A one-dimensional cluster A₂BC with contact forces

The real line holds two bosons A of mass 5, one particle B of mass 3 and one particle C of mass 4. H = Σpᵢ²/2mᵢ + Σgᵢⱼδ(xᵢ − xⱼ) over six pairs (ħ = 1), where g(AA) = −1, g(AB) = −2, g(AC) = 0 and g(BC) = −2. Is A₂BC stable, and where is the bottom E of its spectrum?

Decimal bounds, including those on the margin of stability, are rounded outwards (lower ones down, upper ones up). Percentages come from the printed bounds.

A pair of reduced mass μ has the cusp exp(−κ|x|), with κ = −μg: κ(AA) = 1 × 5/2 = 5/2, κ(AB) = 2 × 15/8 = 15/4, κ(AC) = 0 × 20/9 = 0 and κ(BC) = 2 × 12/7 = 24/7. So A₂ is bound at −½ × 5/2 × 1 = −5/4, AB is bound at −½ × 15/4 × 2 = −15/4 and BC is bound at −½ × 24/7 × 2 = −24/7.

Hall–Post: the internal kinetic energy is the sum of the pairs' relative ones with weights (mᵢ + mⱼ)/17, and each weight divides that pair's energy. That gives E ≥ −(5/4)/(10/17) − 2 × (15/4)/(8/17) − (24/7)/(7/17) = −20689/784 ≥ −26.3891.

Barta: E is at least the least Hψ/ψ of any positive ψ. The product ψ of the six cusps cancels every δ, and decays in each gap at the rate a = Σκ of the pairs spanning it. With vᵢ = −∂ᵢ ln ψ/mᵢ, the six orderings up to reflection have
ordering | a | v | Hψ/ψ = −Σ½mv² | probability
AABC | 25/4, 15/2, 24/7 | −5/4, −1/4, 19/14, 6/7 | −125/32 − 5/32 − 1083/392 − 72/49 = −929/112 | 0.3125
AACB | 25/4, 15/2, 153/14 | −5/4, −1/4, −6/7, 51/14 | −125/32 − 5/32 − 72/49 − 7803/392 = −407/16 | 0.0980
ABAC | 25/4, 271/28, 24/7 | −5/4, −8/7, 5/4, 6/7 | −125/32 − 96/49 − 125/32 − 72/49 = −1259/112 | 0.2422
ABCA | 25/4, 271/28, 25/4 | −5/4, −8/7, 6/7, 5/4 | −125/32 − 96/49 − 72/49 − 125/32 = −1259/112 | 0.1328
ACAB | 25/4, 271/28, 153/14 | −5/4, −6/7, −1/4, 51/14 | −125/32 − 72/49 − 5/32 − 7803/392 = −407/16 | 0.0760
BAAC | 153/14, 271/28, 24/7 | −51/14, 1/4, 5/4, 6/7 | −7803/392 − 5/32 − 125/32 − 72/49 = −407/16 | 0.1385
The least value, in AACB, ACAB and BAAC, proves E ≥ −407/16 = −25.4375. The probabilities go as 1/Πa, and averaging with their unrounded values gives E ≤ −6611/448 ≤ −14.7566.

The v need not be a gradient. Squaring ∂ᵢ + mᵢvᵢ proves E ≥ −max Σ½mv² whenever the separation speeds of two neighbours, before and after their exchange, add up to at least −2g: 2 for AA, 4 for AB, 0 for AC and 4 for BC. The optimum rounds to this, with v reversed and negated in mirror images.
ordering | v | Σ½mv²
AABC | −1.6, −0.6, 1.3, 1.79 | 16.2432
AACB | −1.11, −0.11, −0.64, 2.87 | 16.28505
ABAC | −1.82, −0.73, 1.37, 1.13 | 16.3264
ABCA | −1.77, −0.86, 1.14, 1.38 | 16.30185
ACAB | −0.99, −0.71, −0.18, 2.91 | 16.2416
BAAC | −2.86, 0.05, 1.05, 0.77 | 16.2177
In BAAC, for instance, BA has 2.91 + 1.09 = 4 with ABAC, AA has 2 × 1 = 2 and AC has −0.28 + 0.28 = 0 with BACA. Hence E ≥ −16.3264.

For an upper bound, let the rate in a gap depend freely on the two groups that it separates: a = 7.3 for A–ABC, 9.5 for B–A₂C, 4.8 for C–A₂B, 8.8 for A₂–BC and 10.1 for AB–AC.
ordering | probability | v | Σ½mv² | contacts Σga
AABC | 0.2464 | −1.46, −0.3, 4/3, 1.2 | 11.10 | −7.3 − 17.6 − 9.6 = −34.5
AACB | 0.1245 | −1.46, −0.3, −0.175, 19/6 | 20.66 | −7.3 − 19 = −26.3
ABAC | 0.2146 | −1.46, −14/15, 1.06, 1.2 | 12.32 | −14.6 − 20.2 = −34.8
ABCA | 0.1411 | −1.46, −14/15, 0.7, 1.46 | 12.94 | −14.6 − 20.2 = −34.8
ACAB | 0.1085 | −1.46, −0.7, 0.12, 19/6 | 21.39 | −19
BAAC | 0.1649 | −19/6, −0.12, 1.06, 1.2 | 20.77 | −19 − 10.1 = −29.1
The unrounded entries give E ≤ −15.4913, and sums of 3, 8 and 24 such functions, with identical particles told apart and then symmetrized, give −15.5803, −15.6964 and −15.7327 (1.3 s).

Against E ≤ −15.7327, relative gaps are 68% for Hall–Post, 62% for Barta and 3.4% for the unrounded v, whose bound is −16.2677 (20 ms). Uncertified, the optimum's multipliers (and the trial state) give probability 0.195 (0.229) to AABC, 0.191 (0.205) to ABAC and 0.202 (0.178) to BAAC, the trial state's three likeliest orderings, while ⟨δ⟩ is 4.15 (4.32) for AA, 4.99 (4.82) for AB, 2.46 (2.78) for AC and 4.21 (3.94) for BC.

The same bound on the fragments gives thresholds of at least −11.5139 for C + A₂B, at least −7.9670 for A + ABC, −131/28 for A₂ + BC, −15/4 for AB + AC and at least −1.2501 for B + A₂C. So A₂BC is stable, by at least 4.2188, or about 27% of |E|.